Consistent marginals for a spin-½ chain of period two with YYX, ZIX and Z terms

Each cell n ∈ ℤ has two spins ½, with Pauli matrices (Xₙ, Yₙ, Zₙ) and (X′ₙ, Y′ₙ, Z′ₙ), and

H = Σₙ [−Y′ₙYₙ₊₁X′ₙ₊₁ − 0.25 ZₙXₙ₊₁ + 0.5 Zₙ].

Bound the ground-state energy per cell, e, by requiring a cluster's density matrix to look translation invariant.

Gaps and percentages come from the printed, rounded numbers, unless stated otherwise.

On the consecutive sites 1′, 2, 2′, 3, 3′ (written 1′…3′), sharing each term equally among its copies gives

K = −(1/2) (Y′₁Y₂X′₂ + Y′₂Y₃X′₃) − (1/4) Z₂X₃ + (1/4) (Z₂ + Z₃),

whose translates add up to H. The lowest of the 32 levels of K is −(1 + √10)/4 ≈ −1.04057. So e ≥ −1.04057 (bounds are verified and rounded outwards). Averaged over translations, the true state has the same reduced density matrix (marginal) on sites 1′, 2, 2′ and on 2′, 3, 3′, and minimizing ⟨K⟩ under that condition raises the bound to −1.03078. To see what matters, each row below requires one more operator to have the same mean on all its copies in the cluster. Each was picked for its gain and simplicity, from up to 13 tried at that step.

operator | copies' means in the previous optimal density matrix | e ≥ | part of the full gain so far
Xₙ | 0.00, −0.32 | −1.03078 | 100%

The multipliers of these conditions add terms that cancel between translates. Rounded, they give the certificate

K′ = −0.5 Y′₁Y₂X′₂ − 0.5 Y′₂Y₃X′₃ − 0.25 Z₂X₃ + 0.25 Z₂ + 0.25 Z₃ + 0.05 X₂ − 0.05 X₃.

The lowest of the 32 levels of K′ is −1.03109. So e ≥ −1.03109. The last row's −1.03078 uses the multipliers before rounding, in a separate certificate.

On sites 1′…4, equal shares give −1.096, and equal marginals on 1′…3 and on 2′…4 give −0.990.

operator | copies' means in the previous optimal density matrix | e ≥ | part of the full gain so far | lost if only this row is dropped (from unrounded values)
ZₙZₙ₊₁ | 0.24, 0.55 | −1.076 | 19% | 0.7%
Xₙ | 0.00, −0.18, −0.62 | −1.057 | 37% | 0.4%
Zₙ | −0.76, −0.31, −0.92 | −1.022 | 70% | 37%
ZₙXₙ₊₁ | 0.18, 0.30 | −1.018 | 74% | 16%
Y′ₙYₙ₊₁X′ₙ₊₁ | 0.653, 0.619 | −1.018 | 74% | under 0.1%
Y′ₙYₙ₊₁X′ₙ₊₁Zₙ₊₂ | −0.64, −0.48 | −0.991 | 99% | 26%

Rounded, the multipliers of these conditions give

K″ = −0.5 Y′₁Y₂X′₂ − 0.5 Y′₂Y₃X′₃ − 0.25 Z₂X₃ + 0.09 Z₂ + 0.63 Z₃ − 0.22 Z₄ + 0.11 Z₂Z₃ − 0.11 Z₃Z₄ + 0.01 X₂ − 0.01 X₃ − 0.3 Y′₁Y₂X′₂Z₃ + 0.3 Y′₂Y₃X′₃Z₄.

The lowest of the 64 levels of K″ is −0.9908. So e ≥ −0.991. The full −0.990 uses all the conditions, in a separate certificate.

Matrix-product states of bond dimension χ give e ≤ −0.966 (χ = 2), −0.9737 (χ = 4) and −0.9738 (χ = 8 to 32). The best product state found has −0.8286, so the correlation energy is about 0.1452. The table's three lower bounds impose no condition, equal means for the terms of H, and equal marginals. The gap from the third to −0.9738 is given relative to the correlation energy.

best cluster tried of each length | states | no condition | terms of H | marginals | gap | time
1…2′ | 16 | −1.311 | −1.146 | −1.146 | 119% | 0.4 s
1′…3′ | 32 | −1.04057 | −1.039 | −1.03078 | 39% | 0.02 s
1′…4 | 64 | −1.096 | −1.039 | −0.990 | 11% | 0.05 s
1…4 | 128 | −1.127 | −1.028 | −0.9791 | 3.7% | 0.2 s
1′…5 | 256 | −1.070 | −1.011 | −0.9782 | 3.0% | 4 s

Hence −0.9782 ≤ e ≤ −0.9738. The lower bound comes from the marginals on sites 1′…5, by a separate certificate that is not printed. On sites 1′…5, operators outside H close 88% of the gap left at −1.011.

uncertified mean | optimum on 5 spins | on 8 | trial state
Y′ₙYₙ₊₁X′ₙ₊₁ | 0.647 | 0.584 | 0.570
ZₙXₙ₊₁ | 0.243 | 0.197 | 0.203
Zₙ | −0.647 | −0.690 | −0.707
Xₙ | −0.157 | −0.198 | −0.208

With coefficient g on O = Zₙ, equal marginals within sites 1…4 and freshly optimized trial states with χ ≤ 16 give:

g | e ≥ | e ≤ | product state | gap | ⟨O⟩ at the optimum | in the trial state
0.25 | −0.825 | −0.808 | −0.659 | 11% | −0.523 | −0.611
0.5 | −0.9791 | −0.9738 | −0.8286 | 3.7% | −0.685 | −0.707
0.75 | −1.1608 | −1.1587 | −1.0194 | 1.5% | −0.762 | −0.769
1 | −1.35784 | −1.35698 | −1.22544 | 0.65% | −0.812 | −0.814
1.5 | −1.78098 | −1.78079 | −1.66695 | 0.17% | −0.875 | −0.876